TE gap above band 1 of a centred rectangular photonic crystal of round holes, with plane group c2mm

Light in the plane of an infinite crystal obeys −∇·(∇H/ε) = (2πν)² H, for the field perpendicular to the plane, where ν is 1 over the vacuum wavelength. The cell is spanned by perpendicular vectors of lengths 1 and 1.5, with the extra translation (1/2, 1/2). With centres in fractional coordinates, ε = 1 in a disc of radius 0.43 centred at (0, 0); and ε = 9 elsewhere. Bound max ν₁(k) and min ν₂(k) over the Brillouin zone.

Bounds, including that on |k|, are rounded outwards (lower ones down, upper ones up). So are the percentages that bound gap/midgap, which come from the printed bounds on ν.

Wave vectors are listed in the reciprocal basis, so exp(2πi G·r) is periodic for integers G = (h, j) with h + j even, and |G|² = h² + (4/9)j². The discs fill f = 2×π×0.43²/1.5 ≈ 0.7745 of the cell. So 1/ε has mean 0.7996 and Fourier coefficients (8/9) × f F S, where F = 2J₁(x)/x at x = 2π|G| × radius, and S is the mean of exp(−2πi G·r) over the centres. These are the first few, with each entry calculated from unrounded values:

G | G² | x | F | S | coefficient
(1, 1) | 13/9 | 3.25 | 0.149 | 1 | 0.1027
(0, 2) | 16/9 | 3.60 | 0.052 | 1 | 0.0361
(2, 0) | 4 | 5.40 | −0.128 | 1 | −0.0880
(1, 3) | 5 | 6.04 | −0.089 | 1 | −0.0612
(2, 2) | 52/9 | 6.49 | −0.048 | 1 | −0.0330
(0, 4) | 64/9 | 7.20 | 0.015 | 1 | 0.0106
(3, 1) | 85/9 | 8.30 | 0.064 | 1 | 0.0441

Write [g] for a function's matrix in the kept plane waves. Ritz's method, with [1/ε], gives upper bounds. By Cauchy–Schwarz, multiplication by a positive g is at least the operator that is [1/g]⁻¹ on those waves and 0 on the rest. Apply that to g = 1/ε − 1/c, with a constant c > 9. The omitted waves then decouple and see ε = c. So replacing [1/ε] by 1/c + [1/g]⁻¹ gives lower bounds, so long as each omitted wave has |k + G|² ≥ cν².

For example, at k = (1/2, 1/2) keep the two waves with |k + G|² = 13/36, the next having 1.25. The better standing wave puts 0.7745 − 0.1156 of its squared gradient in the discs, so its Ritz value is ν² ≈ (13/36)×(0.6589/1 + 0.3411/9), and ν₁ ≤ 0.502. For ν = 0.268, c ≈ 17.40, and the replacement's smaller eigenvalue is 1/c + 1/(0.6589×1.0610 + 0.3411×18.643) ≈ 0.1992, at least ν²/|k|² ≈ 0.1989. So ν₁ ≥ 0.268 there.

Symmetry and time reversal leave 1/4 of the zone, a quadrilateral with corners Γ = (0, 0), (0, 1), (13/18, 0) and (5/18, 1). There |k| ≤ 0.7223, so c = (least omitted |G| − 0.7223)²/0.84², rounded down, serves up to ν = 0.84. The usual inverse rule, [ε]⁻¹, is the limit c → ∞, which has no such guarantee. Where a coarse search puts the edges:

waves | next G² | c | ν₁ at (5/24, 1) | ν₂ at (1/2, 1/2) | ν₂ by the inverse rule | time
19 | 85/9 | 7.83 | ≤ 0.571, no lower bound | ≤ 0.567, no lower bound | 0.523 | 3 ms
63 | 256/9 | 30.1 | [0.398, 0.525] | [0.528, 0.561] | 0.532 | 10 ms
201 | 85 | 102 | [0.410, 0.482] | [0.536, 0.553] | 0.537 | 61 ms
597 | 256 | 330 | [0.412, 0.446] | [0.5387, 0.5483] | 0.539 | 0.8 s

With 597 waves, the symmetry points and corners have:

k | vacuum ν² | ν₁ | ν₂
Γ | 0, 13/9 (×4) | [0.000, 0.001] | [0.794, 0.815]
(1/2, 1/2) | 13/36 (×2) | [0.341, 0.364] | [0.538, 0.549]
(0, 1) | 4/9 (×2) | [0.409, 0.443] | [0.578, 0.587]
(13/18, 0) | 0.52 (×3) | [0.408, 0.439] | [0.591, 0.605]

The quadratic form is convex in k. So on a triangle, the top Ritz value in the centre's lowest state is greatest at a corner, and bounds ν₁ from above. Five triangles give ν₁ ≤ 0.532:

corners | its ν there
Γ, (0, 1), (5/36, 1/2) | 0.172, 0.527, 0.275
Γ, (1/2, 1/2), (5/36, 1/2) | 0.176, 0.459, 0.278
Γ, (13/18, 0), (1/2, 1/2) | 0.278, 0.532, 0.436
(5/36, 1/2), (0, 1), (5/18, 1) | 0.337, 0.484, 0.502
(5/36, 1/2), (1/2, 1/2), (5/18, 1) | 0.340, 0.408, 0.505

For ν₂, take the lower-bound form, replace it by its tangent in k at the centre, and add a large penalty, of rank one, on its own lowest state there. The least eigenvalue is then at most ν₂², and concave in k, so it's least at a corner. Five triangles give ν₂ ≥ 0.449:

corners | its ν there
Γ, (0, 1), (5/18, 1) | 0.675, 0.494, 0.466
Γ, (1/4, 1/4), (5/36, 1/2) | 0.768, 0.654, 0.664
Γ, (13/18, 0), (1/2, 1/2) | 0.653, 0.449, 0.459
(5/36, 1/2), (1/2, 1/2), (5/18, 1) | 0.631, 0.490, 0.533
(1/4, 1/4), (1/2, 1/2), (5/36, 1/2) | 0.654, 0.467, 0.661

Now bisect the worst cell repeatedly, each half keeping its parent's bound if that is better.

triangles | max ν₁ ≤ | min ν₂ ≥ | gap/midgap ≥ | time
2 + 2 | 0.570 | 0.347 | not proved | 0.7 s
5 + 5 | 0.532 | 0.449 | not proved | 2.1 s
20 + 20 | 0.467 | 0.515 | 9.7% | 9.7 s
80 + 80 | 0.446 | 0.538 | 18.6% | 36 s

So 0.446 < ν < 0.538 has no TE mode. Conversely ν₁ ≥ 0.412 at (5/24, 1) and ν₂ ≤ 0.5483 at (1/2, 1/2), which encloses both edges and limits the ratio to 28.4%. Before rounding, the cutoff's uncertainty in those two levels makes up nearly all of the enclosures' combined width. The Ritz states of ν₁ at (0, 1) and ν₂ at (1/2, 1/2) hold 48% and 11% of their electric energy where ε = 9.

With 299 waves and other sizes:

radius | max ν₁ | min ν₂
0.37 | [0.306, 0.319] | [0.438, 0.457]
0.41 | [0.355, 0.385] | [0.506, 0.524]
0.45 | [0.513, 0.570] | [0.558, 0.573]